Weighted Anderson clusters for the spin-(1, 3/2) Heisenberg chain with biquadratic exchange

Each cell n ∈ ℤ has spins aₙ and bₙ of lengths 1 and 3/2 (ħ = 1), and

H = Σₙ [aₙ·bₙ + bₙ·aₙ₊₁ + 0.1 [(aₙ·bₙ)² + (bₙ·aₙ₊₁)²]].

Bound the ground-state energy per cell, e, by sharing each coupling among its copies in a finite cluster, equally and then optimally.

Gaps come from the printed, rounded bounds.

If the translates of K add up to H, then e is at least K's lowest level. All bounds are verified and rounded outwards. On the consecutive sites b₁, a₂, b₂, equal shares give

K = a₂·b₂ + b₁·a₂ + (1/10) [(a₂·b₂)² + (b₁·a₂)²].

For total spin 2, with b₁ + a₂ of length ½, 3/2 or 5/2, the matrix is [[−21/10, 93√10/200, 3√35/100], [93√10/200, −18/25, 51√14/200], [3√35/100, 51√14/200, 18/25]]. The sectors of K begin at −1.8 for total spin 0 (1 multiplet), −2.385 for 1 (3), −(33 + 3√897)/40 ≈ −3.0712 for 2 (3), −0.75 for 3 (2) and 3.45 for 4 (1). So e ≥ −3.072.

On the consecutive sites b₁, a₂, b₂, a₃, b₃ (written b₁…b₃), equal shares give

K = (1/2) (a₂·b₂ + a₃·b₃ + b₁·a₂ + b₂·a₃) + (1/20) [(a₂·b₂)² + (a₃·b₃)² + (b₁·a₂)² + (b₂·a₃)²].

The lowest sectors of K begin at −2.643 for total spin ½ (15 multiplets), −2.837 for 3/2 (24), −3.024 for 5/2 (24) and −2.073 for 7/2 (18). So e ≥ −3.024.

The lowest multiplet has ⟨a₂·b₂⟩ = −1.90 and ⟨a₃·b₃⟩ = −2.03; ⟨b₁·a₂⟩ = −2.03 and ⟨b₂·a₃⟩ = −1.90; ⟨(a₂·b₂)²⟩ = 4.32 and ⟨(a₃·b₃)²⟩ = 4.67; ⟨(b₁·a₂)²⟩ = 4.67 and ⟨(b₂·a₃)²⟩ = 4.32. To first order, moving part of a positive coupling to a copy with a higher mean raises the level. Optimizing and rounding gives

K = 0.55 a₂·b₂ + 0.45 a₃·b₃ + 0.45 b₁·a₂ + 0.55 b₂·a₃ + 0.05 (a₂·b₂)² + 0.05 (a₃·b₃)² + 0.05 (b₁·a₂)² + 0.05 (b₂·a₃)².

The lowest sectors of K begin at −2.668 for total spin ½, −2.846 for 3/2, −3.019 for 5/2 and −2.111 for 7/2. So e ≥ −3.019.

Matrix-product states of bond dimension χ give e ≤ −2.927 (χ = 2), −2.964 (χ = 4) and −2.972 (χ = 8 to 48). For 8 of the 12 clusters tried, picked by their results, the table has the lower bound with equal shares, that level's total spin, and the bound with optimized shares. A gap is the distance to −2.972 as a fraction of that bound's depth below the infinite-temperature energy of 0.5.

cluster | spins | states | equal shares | total spin | gap | optimized | gap | time
b₁a₂b₂ | 3 | 48 | −3.072 | 2 | 2.9% | −3.072 | 2.9% | 0.01 s
a₁…b₂ | 4 | 144 | −3.159 | 1 | 5.4% | −3.069 | 2.8% | 0.02 s
b₁…b₃ | 5 | 576 | −3.024 | 5/2 | 1.5% | −3.019 | 1.4% | 0.1 s
a₁…b₃ | 6 | 1728 | −3.090 | 3/2 | 3.4% | −3.017 | 1.3% | 0.3 s
a₁…a₄ | 7 | 5184 | −3.168 | ½ | 5.6% | −3.016 | 1.3% | 0.7 s
b₁…b₄ | 7 | 6912 | −3.007 | 3 | 1.0% | −3.000 | 0.81% | 0.7 s
a₁…b₄ | 8 | 20736 | −3.059 | 2 | 2.5% | −2.998 | 0.75% | 4 s
b₁…a₅ | 8 | 20736 | −3.059 | 2 | 2.5% | −2.998 | 0.75% | 4 s

So −2.998 ≤ e ≤ −2.972. The lower bound comes from the row a₁…b₄, by a separate certificate that is not printed. The cluster a₁…a₄, which cuts b₀·a₁, (b₀·a₁)² on the left and a₄·b₄, (a₄·b₄)² on the right, leaves an optimized gap of 0.044, which is 1.6 times the 0.028 of b₁…b₄, which cuts a₁·b₁, (a₁·b₁)² on the left and b₄·a₅, (b₄·a₅)² on the right. On a₁…b₃ optimizing gains 0.073. With the rest kept equal, reweighting aₙ·bₙ and bₙ·aₙ₊₁ alone recovers 99.9% of the unrounded gain; (aₙ·bₙ)² and (bₙ·aₙ₊₁)² alone, 90% (separate gains need not add up).

On b₁…a₅, the rounded shares below, listed from left to right, prove e ≥ −3.000. This cluster's −2.998 in the table above uses the shares before rounding. At the optimum, some state of the lowest level gives all copies of a term one mean. The means are uncertified.

term | copies' means at equal shares | new shares | common mean at the optimum | trial state
aₙ·bₙ | −2.00, −2.02, −1.97 | 0.3, 0.47, 0.23 | −1.945 | −1.924
bₙ·aₙ₊₁ | −1.92, −1.80, −1.82, −2.36 | 0.19, 0.44, 0.32, 0.05 | −1.940 | −1.924
(aₙ·bₙ)² | 4.59, 4.65, 4.46 | 0.04, 0.04, 0.02 | 4.443 | 4.378
(bₙ·aₙ₊₁)² | 4.39, 4.09, 4.09, 5.77 | 0.02, 0.03, 0.04, 0.01 | 4.431 | 4.378

Periodic rings have the uncertified energies per cell −3.0689 for 2 cells (below [−2.998, −2.972]), −2.9972 for 3 (inside) and −2.9807 for 4 (inside).

With coupling J on (aₙ·bₙ)² and (bₙ·aₙ₊₁)², the cluster b₁…b₃ has these rounded best shares. The upper bounds use χ ≤ 16.

J | equal-share bound | shares of aₙ·bₙ | bₙ·aₙ₊₁ | (aₙ·bₙ)² | (bₙ·aₙ₊₁)² | e ≥ | e ≤
0.05 | −3.478 | 0.54, 0.46 | 0.46, 0.54 | 0.02, 0.03 | 0.02, 0.03 | −3.470 | −3.414
0.15 | −2.579 | 0.57, 0.43 | 0.43, 0.57 | 0.09, 0.06 | 0.06, 0.09 | −2.576 | −2.539
0.2 | −2.144 | 0.58, 0.42 | 0.42, 0.58 | 0.12, 0.08 | 0.08, 0.12 | −2.142 | −2.116
0.3 | −1.3636 | 0.715, 0.285 | 0.285, 0.715 | 0.215, 0.085 | 0.085, 0.215 | −1.3633 | −1.3577